Beyond T2 with three-electron density matrices: triazene (H₂NNNH) with its N1–N2–N3–H3 dihedral at 60°, (6e, 6o)

The model geometry is planar Cs, with these bond lengths in Å: N1–N2 1.32; N2–N3 1.24; N1–H1 1.02; N1–H2 1.01; N3–H3 1.04. Angles: N3–N2–N1 120°, H1–N1–N2 122°, H2–N1–N2 117°, H3–N3–N2 112°. Dihedrals: N3–N2–N1–H1 0°, H3–N3–N2–N1 0°. From there the two halves turn rigidly about N2–N3, until the dihedral N1–N2–N3–H3 is 60°. H is the Coulomb Hamiltonian of 6 electrons in the 6 natural orbitals of a singlet CASSCF/cc-pVDZ solution, with 9 inner orbitals kept full. This finite model is defined by its integrals in double precision, and its lower bounds say nothing about the continuum.

Orbitals (main atomic weights):
1: σ(N1–H1); N1 2p 46%, H1 1s 36%
2: σ(N2–N3); N3 2p 43%, N2 2p 40%
3: π(N2–N3); N3 2p 57%, N2 2p 36%
4: π*(N–N); N2 2p 50%, N3 2p 38%
5: σ*(N2–N3); N3 2p 35%, N2 2p 28%, N2 2s 18%
6: σ*(N1–H1); H1 1s 58%, N1 2p 24%

The determinant Φ with occupations |222000⟩ lies at −164.9669 hartree. E is H's lowest singlet eigenvalue, in millihartree (mEh) from there, and −E will be called the correlation energy. How much of the gap that the two-electron conditions leave do the four three-electron conditions close, and which of them matter?

Energy bounds are rounded outwards (lower ones down, upper ones up). The gaps and percentages that follow come from the printed numbers.

⟨H⟩ is linear in the one- and two-electron density matrices (the moments), so its minimum under conditions that every state obeys is a lower bound, here certified in interval arithmetic. The minimizing moments are called the optimum. With annihilators a, occupations n = a†a and their total N, ⟨B†B⟩ ≥ 0 for any linear combination B of monomials aa (D), a†a† (Q) or a†a (G). For aaa (T1) or a†aa (T2), the three-electron terms cancel in ⟨B†B + BB†⟩ ≥ 0. The moments are spin-invariant, and obey the sum rules ⟨X(N − 6)⟩ = ⟨XS_z⟩ = 0 for X = 1 or a†a.

Full CI (175 singlet functions) gives a state Ψ with the leading weights |222000⟩ 0.937, |220200⟩ 0.037, |211110⟩ 0.011, |022002⟩ 0.0073, |202020⟩ 0.0042, |112002⟩ 0.00073. Ψ proves E ≤ −95.4195 and is numerically exact, so a lower bound's gap to that is its own slack. With two-electron moments alone:
conditions | E ≥ | gap | gap over −E | seconds
DQG | −97.99 | 2.5705 | 2.7% | 0.2
DQG+T1 | −96.287 | 0.8675 | 0.91% | 0.3
DQG+T1+T2 | −95.5011 | 0.0816 | 0.086% | 1.6

T1 and T2 each ask only that a sum of two squares be positive. With three-electron moments as further unknowns, each square can be held positive alone: ⟨B†B⟩ ≥ 0 for B of type aaa (D3) and a†a†a† (Q3), which add up to T1, and a†aa (E3) and a†a†a (F3), which add up to T2. The sum rules, now also with X = a†a†aa, tie the 20 electron triples to the 15 pairs. The unknowns grow from 372 to 3,067, and the new conditions are matrices of these sizes.
operators | size
D3, Q3, spin 1/2 | 70
D3, Q3, spin 3/2 | 20
E3, F3, spin 1/2 | 216
E3, F3, spin 3/2 | 90

Each line below adds some of them to DQG+T1+T2. An eigenvalue is the least value of a condition's mean square over B with coefficients of norm 1, and the last column has those below −10⁻⁵ of the conditions left out, at the optimum found. That optimum is uncertified. Its three-electron moments do not enter ⟨H⟩ and need not be unique, so one violated inequality can sometimes be mended at no cost, even where the whole condition cannot.
added | E ≥ | gap over −E | share of the DQG+T1+T2 gap closed | seconds | eigenvalues
D3 and Q3 | −95.5011 | 0.086% | 0% | 25 | E3 −0.0014, F3 −0.0015
E3 | −95.4207 | 0.0013% | 99% | 26 | Q3 −0.00011, F3 −0.00014
F3 | −95.4208 | 0.0014% | 98% | 27 | D3 −0.00007, E3 −0.00010
E3 and F3 | −95.4200 | 0.00052% | 99.4% | 32 | –
all four | −95.4200 | 0.00052% | 99.4% | 35 | –

With D3 and Q3, the optimum violates F3, for example on orbitals 3 [π(N2–N3)], 4 [π*(N–N)] and 5 [σ*(N2–N3)]. Take B₁ = a†₄↑a†₅↑a₃↓ and B₂ = a†₃↑a†₄↑a₅↓.
rounded mean of | Ψ | optimum
B₁†B₁ = n₃↓(1−n₄↑)(1−n₅↑) = n₃↓ − n₃↓n₄↑ − n₃↓n₅↑ + n₃↓n₄↑n₅↑ | 0.945266 | 0.945275
B₂†B₂ = (1−n₃↑)(1−n₄↑)n₅↓ | 0.000265 | 0.000235
B₁†B₂ = (1−n₄↑)a†₃↑a†₃↓a₅↓a₅↑ | −0.015698 | −0.015235
In the last column the cross term's size exceeds the Cauchy–Schwarz limit √(0.945275×0.000235) = 0.014904. For B = B₁ + 55B₂, ⟨B†B⟩ = 0.945275 + 3025×0.000235 − 110×0.015235 = −0.019700, against 0.020111 in Ψ. T2 lets this pass, because the optimum's ⟨BB†⟩ is about 0.55, which makes up for it. Imposing this 2×2 block alone gains next to nothing.

The optima can be compared with Ψ. In this selection, n with no arrow counts both spins, and S is an orbital's spin.
rounded mean of | Ψ | all four | DQG+T1+T2 | DQG
n₁ | 1.983 | 1.983 | 1.983 | 1.982
n₂ | 1.978 | 1.978 | 1.978 | 1.976
n₃ | 1.911 | 1.911 | 1.911 | 1.905
n₄ | 0.089 | 0.089 | 0.088 | 0.095
n₅ | 0.022 | 0.022 | 0.022 | 0.023
n₆ | 0.017 | 0.017 | 0.017 | 0.018
a†₄↑a†₄↓a₃↓a₃↑ | −0.190 | −0.190 | −0.190 | −0.198
a†₆↑a†₆↓a₁↓a₁↑ | −0.087 | −0.087 | −0.087 | −0.088
a†₅↑a†₅↓a₂↓a₂↑ | −0.067 | −0.067 | −0.068 | −0.074
S₃·S₄ | −0.007 | −0.007 | −0.007 | −0.005
S₂·S₅ | −0.007 | −0.007 | −0.007 | −0.007

So −95.4200 ≤ E ≤ −95.4195. The three-electron conditions close the gap to 0.0005 mEh, for 22 times the run time.